Building Bazley's bound for ¹A₁′, ³A₂″ and ³E′ in H₅³⁺ (trigonal bipyramid, R = 2 bohr)

Two electrons move in the continuum around fixed nuclei: H(1) and H(2) are the poles of a trigonal bipyramid with every edge R, and H(3), H(4) and H(5) go round its equator, where R = 2. In atomic units Ĥ = h₁ + h₂ + 1/r₁₂, with h = −∇²/2 − 1/r_H(1) − 1/r_H(2) − 1/r_H(3) − 1/r_H(4) − 1/r_H(5). Energies omit the nuclear repulsion, 9·1/2 + 1/3.266 ≈ 4.806. The point group is D3h, with H(1) at (0, 0, 1.63) and H(3) at (1.15, 0, 0) and the others placed by symmetry. In each of the sectors ¹A₁′ (totally symmetric), ³A₂″ (transforming like z) and ³E′ (transforming like x), the levels are E₀ ≤ E₁ ≤ …, with each multiplet counted once. Which configurations carry the lower bound on E₀?

Bounds are rounded outwards (lower ones down, upper ones up). Gaps and percentages come from the printed numbers.

The states of h below −0.59 are counted by the eigenvalues above 1 of its Birman–Schwinger kernel. Expanding that in 1425 Sturmians, with a bound on the rest, shows that eigenvalue number 30 is at most 0.962, so there are only 29: 6×a₁′ + 4×a₂″ + 6×e′ + 3×e″ + a₂′. Gaussian orbitals |i⟩ approximate those, and a₂″ + a₁′ + e″ + e′ more, marked °, allow for correlation. Bounds on their residuals prove h ≥ Σ eᵢ|i⟩⟨i| − 0.59(1 − P), where P projects on all 35. These are the main ones used below, with their radius about the centre of charge, their mean inverse distance from each kind of centre (which shows where they sit) and their e:

orbital | √⟨r²⟩ | ⟨1/r_H(1)⟩ | ⟨1/r_H(3)⟩ | e
1a₁′ | 1.36 | 0.62 | 0.78 | −2.8688
1a₂″ | 1.87 | 0.81 | 0.53 | −2.1615
1e′ | 1.75 | 0.48 | 0.75 | −2.0430
2a₁′ | 2.21 | 0.75 | 0.52 | −1.6351
3a₁′ | 2.8 | 0.39 | 0.44 | −1.3402
1e″ | 2.7 | 0.44 | 0.42 | −1.2351
2e′ | 2.6 | 0.38 | 0.48 | −1.2276
2a₂″ | 3.7 | 0.38 | 0.32 | −1.0451
3e′ | 3.6 | 0.31 | 0.37 | −1.0245
3a₂″ | 3.4 | 0.41 | 0.35 | −0.8577
5a₁′ | 4.6 | 0.27 | 0.30 | −0.7751
4a₂″ | 6.2 | 0.23 | 0.21 | −0.6257
7a₁′° | 3.5 | 0.41 | 0.59 | −0.4026

Without repulsion a configuration has its bare energy, the sum of its e. A state with an electron outside P is only known to lie above −2.8688 − 0.59 = −3.4588, a ceiling on every bound from these orbitals. Bazley's projection restores part of the repulsion: by Cauchy–Schwarz, 1/r₁₂ is at least the operator that is (Q r₁₂ Q)⁻¹ on a set Q of configurations and 0 elsewhere, so that replacement lowers every level. A bound is set either by an eigenvalue of the matrix inside Q or by something left outside. Q starts from the lowest configuration. Each later step adds the lowest one outside if that holds the bound down, and otherwise the one that gains most at that step. The first few give a certificate: with their bare energies D on a diagonal and a rounded matrix M ≥ Q r₁₂ Q, completing squares in D + M⁻¹ − x leaves as many negative ones as there are eigenvalues below x. That is done with the exact M⁻¹ and shown rounded, without terms under 0.0005, and rounding M and x can leave it a little below the table's row for the same configurations. The conclusions use each table's last row, and not these short certificates.

¹A₁′ has 7·8/2 (a₁′⊗a₁′) + 5·6/2 (a₂″⊗a₂″) + 7·8/2 (e′⊗e′) + 4·5/2 (e″⊗e″) + 1·2/2 (a₂′⊗a₂′) = 82 configurations. From above, 128 correlated Gaussians give −5.0858, which leaves 0.6518 to recover from bare (1a₁′)².

added to Q | its bare energy | bound set by | E₀ ≥ | recovered
(1a₁′)² | −2.8688 − 2.8688 = −5.7376 | Q's matrix | −5.1728 | 86.7%
(1e′)² | −2.0430 − 2.0430 = −4.0860 | Q's matrix | −5.1560 | 89.2%
1a₁′ 3a₁′ | −2.8688 − 1.3402 = −4.2090 | Q's matrix | −5.1456 | 90.8%
(1a₂″)² | −2.1615 − 2.1615 = −4.3230 | Q's matrix | −5.1359 | 92.3%
1a₁′ 2a₁′ | −2.8688 − 1.6351 = −4.5039 | Q's matrix | −5.1315 | 93.0%
1e′ 3e′ | −2.0430 − 1.0245 = −3.0675 | Q's matrix | −5.1285 | 93.4%
1a₁′ 7a₁′° | −2.8688 − 0.4026 = −3.2714 | Q's matrix | −5.1262 | 93.8%
all 82 |  | Q's matrix | −5.1082 | 96.6%

For the first three, with x = −5.147:

rows of M | rows of M⁻¹, to four decimals | diagonal of D + M⁻¹ − x
1.771  −0.397  0.394 | 0.6021  0.0988  −0.0689 | 0.0115
−0.397  2.139  −0.402 | 0.0988  0.4964  0.0560 | 1.5574
0.394  −0.402  2.866 | −0.0689  0.0560  0.3663 | 1.3043

The quadratic form is about 1.557(v₂ + 0.063v₁ + 0.036v₃)² + 1.302(v₃ − 0.056v₁)² + 0.0012v₁². Outside Q nothing is below 1a₁′ 2a₁′ at −4.5039, so E₀ ≥ −5.147, against the table's −5.1456.

³A₂″ has 7·5 (a₁′⊗a₂″) + 7·4 (e′⊗e″) = 63 configurations. From above, 128 correlated Gaussians give −4.5857, which leaves 0.4446 to recover from bare 1a₁′ 1a₂″.

added to Q | its bare energy | bound set by | E₀ ≥ | recovered
1a₁′ 1a₂″ | −2.8688 − 2.1615 = −5.0303 | Q's matrix | −4.6236 | 91.5%
1a₂″ 2a₁′ | −2.1615 − 1.6351 = −3.7966 | Q's matrix | −4.6127 | 93.9%
1a₁′ 2a₂″ | −2.8688 − 1.0451 = −3.9139 | Q's matrix | −4.6088 | 94.8%
1e′ 1e″ | −2.0430 − 1.2351 = −3.2781 | Q's matrix | −4.6057 | 95.5%
1a₂″ 3a₁′ | −2.1615 − 1.3402 = −3.5017 | Q's matrix | −4.6037 | 96.0%
2a₁′ 2a₂″ | −1.6351 − 1.0451 = −2.6802 | Q's matrix | −4.6025 | 96.2%
1a₁′ 4a₂″ | −2.8688 − 0.6257 = −3.4945 | Q's matrix | −4.6016 | 96.4%
all 63 |  | Q's matrix | −4.5941 | 98.1%

For the first three, with x = −4.612:

rows of M | rows of M⁻¹, to four decimals | diagonal of D + M⁻¹ − x
2.47  −0.53  −0.36 | 0.4248  0.0672  0.0379 | 0.0065
−0.53  3.25  0.18 | 0.0672  0.3191  −0.0089 | 1.1345
−0.36  0.18  3.72 | 0.0379  −0.0089  0.2729 | 0.9710

The quadratic form is about 1.135(v₂ + 0.059v₁ − 0.008v₃)² + 0.971(v₃ + 0.040v₁)² + 0.0010v₁². Outside Q nothing is below 1a₁′ 3a₂″ at −3.7265, so E₀ ≥ −4.612, against the table's −4.6088.

³E′ has 7·7 (a₁′⊗e′) + 5·4 (a₂″⊗e″) + 7·6/2 (e′⊗e′) + 7·1 (e′⊗a₂′) + 4·3/2 (e″⊗e″) = 103 configurations. From above, 128 correlated Gaussians give −4.4427, which leaves 0.4691 to recover from bare 1a₁′ 1e′.

added to Q | its bare energy | bound set by | E₀ ≥ | recovered
1a₁′ 1e′ | −2.8688 − 2.0430 = −4.9118 | Q's matrix | −4.4832 | 91.4%
1e′ 3a₁′ | −2.0430 − 1.3402 = −3.3832 | Q's matrix | −4.4747 | 93.2%
1a₁′ 3e′ | −2.8688 − 1.0245 = −3.8933 | Q's matrix | −4.4708 | 94.0%
1e′ 2e′ | −2.0430 − 1.2276 = −3.2706 | Q's matrix | −4.4676 | 94.7%
1a₂″ 1e″ | −2.1615 − 1.2351 = −3.3966 | Q's matrix | −4.4657 | 95.1%
1e′ 7a₁′° | −2.0430 − 0.4026 = −2.4456 | Q's matrix | −4.4640 | 95.5%
1e′ 5a₁′ | −2.0430 − 0.7751 = −2.8181 | Q's matrix | −4.4616 | 96.0%
all 103 |  | Q's matrix | −4.4532 | 97.8%

For the first three, with x = −4.473:

rows of M | rows of M⁻¹, to four decimals | diagonal of D + M⁻¹ − x
2.34  −0.43  −0.36 | 0.4436  0.0554  0.0394 | 0.0048
−0.43  3.25  0.27 | 0.0554  0.3165  −0.0178 | 1.4063
−0.36  0.27  3.67 | 0.0394  −0.0178  0.2777 | 0.8574

The quadratic form is about 1.406(v₂ + 0.039v₁ − 0.013v₃)² + 0.857(v₃ + 0.047v₁)² + 0.0007v₁². Outside Q nothing is below 1a₁′ 2e′ at −4.0964, so E₀ ≥ −4.473, against the table's −4.4708.

Taking out of the full Q every configuration with an orbital of one symmetry lowers the bounds by:

orbitals | ¹A₁′ | ³A₂″ | ³E′
a₁′ | 0.6294 (to bare (1a₁′)²) | 0.4362 (to bare 1a₁′ 1a₂″) | 0.4586 (to bare 1a₁′ 1e′)
e′ | 0.0211 | 0.0053 | 0.4586 (to bare 1a₁′ 1e′)
a₂″ | 0.0125 | 0.4362 (to bare 1a₁′ 1a₂″) | 0.0033
e″ | 0.0017 | 0.0053 | 0.0033
a₂′ | under 0.0001 | unused | 0.0001

The full bounds took 23 s. In the vector that attains each (uncertified), the slack comes from the projected repulsion and from replacing h by e. Those two parts reach from the unrounded bound up to that vector's own true energy, and so need not add up to the gap to the Gaussians' upper bound. That gap is also given relative to the ionization energy (the ion's ground energy, from a separate trial function, less this level's upper bound: −2.868 + 5.085 = 2.217 for ¹A₁′, −2.868 + 4.585 = 1.717 for ³A₂″, −2.868 + 4.442 = 1.574 for ³E′).

sector | leading weights | true − projected repulsion | ⟨h₁ + h₂⟩ − bare | gap
¹A₁′ | (1a₁′)² 0.975, (1e′)² 0.0065, 1a₁′ 3a₁′ 0.0060 | 0.6204 − 0.5913 = 0.0291 | 0.0009 | 0.0224 (1.0%)
³A₂″ | 1a₁′ 1a₂″ 0.990, 1a₂″ 2a₁′ 0.0049, 1a₁′ 2a₂″ 0.0021 | 0.4326 − 0.4236 = 0.0090 | 0.0010 | 0.0084 (0.49%)
³E′ | 1a₁′ 1e′ 0.991, 1a₁′ 3e′ 0.0031, 1e′ 3a₁′ 0.0024 | 0.4585 − 0.4465 = 0.0120 | 0.0008 | 0.0105 (0.67%)